Ground state of 6 logarithmic charges on the interval (0, 1) beside 2 fixed charges

6 classical unit charges move on the interval (0, 1), with the pair energy −ln|x − x′|. Each also has the energy U(x) = −ln|x| − ln|x − 1|, from a charge 1 fixed at 0 and a charge 1 fixed at 1. Find the lowest energy E₀, and how close small clusters come to it from below.

Bounds are rounded outwards (lower ones down, upper ones up). Gaps come from the printed bounds.

With the order fixed, every term is convex, so the energy lies above its tangent plane and a stationary point is that sector's minimum. Following Stieltjes, let y = Π(x − x_i). The force on x_i from the other mobile charges is y″/(2y′), and must equal U′ = −1/x − 1/(x − 1). So (x² − x)y″ + (4x − 2)y′ vanishes at all 6 zeros of y, and is a multiple of y. The leading power fixes the factor as 54.

The operator acts as x ↦ 4x − 2, x² ↦ 10x² − 6x, x³ ↦ 18x³ − 12x², x⁴ ↦ 28x⁴ − 20x³, x⁵ ↦ 40x⁵ − 30x⁴, x⁶ ↦ 54x⁶ − 42x⁵. Matching powers from the top, each coefficient is the one before times −3, −15/13, −5/9, −3/11, −3/25, −1/27, so y is proportional to the shifted Jacobi polynomial 429x⁶ − 1287x⁵ + 1485x⁴ − 825x³ + 225x² − 27x + 1, with zeros at 0.064, 0.204, 0.395, 0.605, 0.796, 0.936.

The energy needs only symmetric functions. The discriminant Π(x_i − x_j)² is 3·5⁵·11⁻⁷·13⁻⁹, while |y(0)| = 3⁻¹·11⁻¹·13⁻¹ and |y(1)| = 3⁻¹·11⁻¹·13⁻¹. So
E₀ = 1.5 ln 3 − 2.5 ln 5 + 5.5 ln 11 + 6.5 ln 13,
which lies between 27.484918 and 27.484919.

Cluster bounds, for comparison. Averaging over all subsets of m charges, E is 30/(m(m − 1)) times the mean energy of a subset in the weaker field tU, with t = (m − 1)/5. The same equation gives a subset's minimum. The last column is the gap per pair, relative to the unit coupling.
m | t | polynomial | best positions | minimum | factor | lower bound | gap
2 | 1/5 | 9x² − 9x + 1 | 0.127, 0.873 | 1.17278 | 15 | 17.591 | 66%
3 | 2/5 | 46x³ − 69x² + 27x − 2 | 0.096, 0.5, 0.904 | 4.53586 | 5 | 22.679 | 32%
4 | 3/5 | 666x⁴ − 1332x³ + 864x² − 198x + 11 | 0.08, 0.337, 0.663, 0.92 | 10.02100 | 5/2 | 25.052 | 16%
5 | 4/5 | 4182x⁵ − 10455x⁴ + 9430x³ − 3690x² + 585x − 26 | 0.071, 0.253, 0.5, 0.747, 0.929 | 17.66297 | 3/2 | 26.494 | 6.6%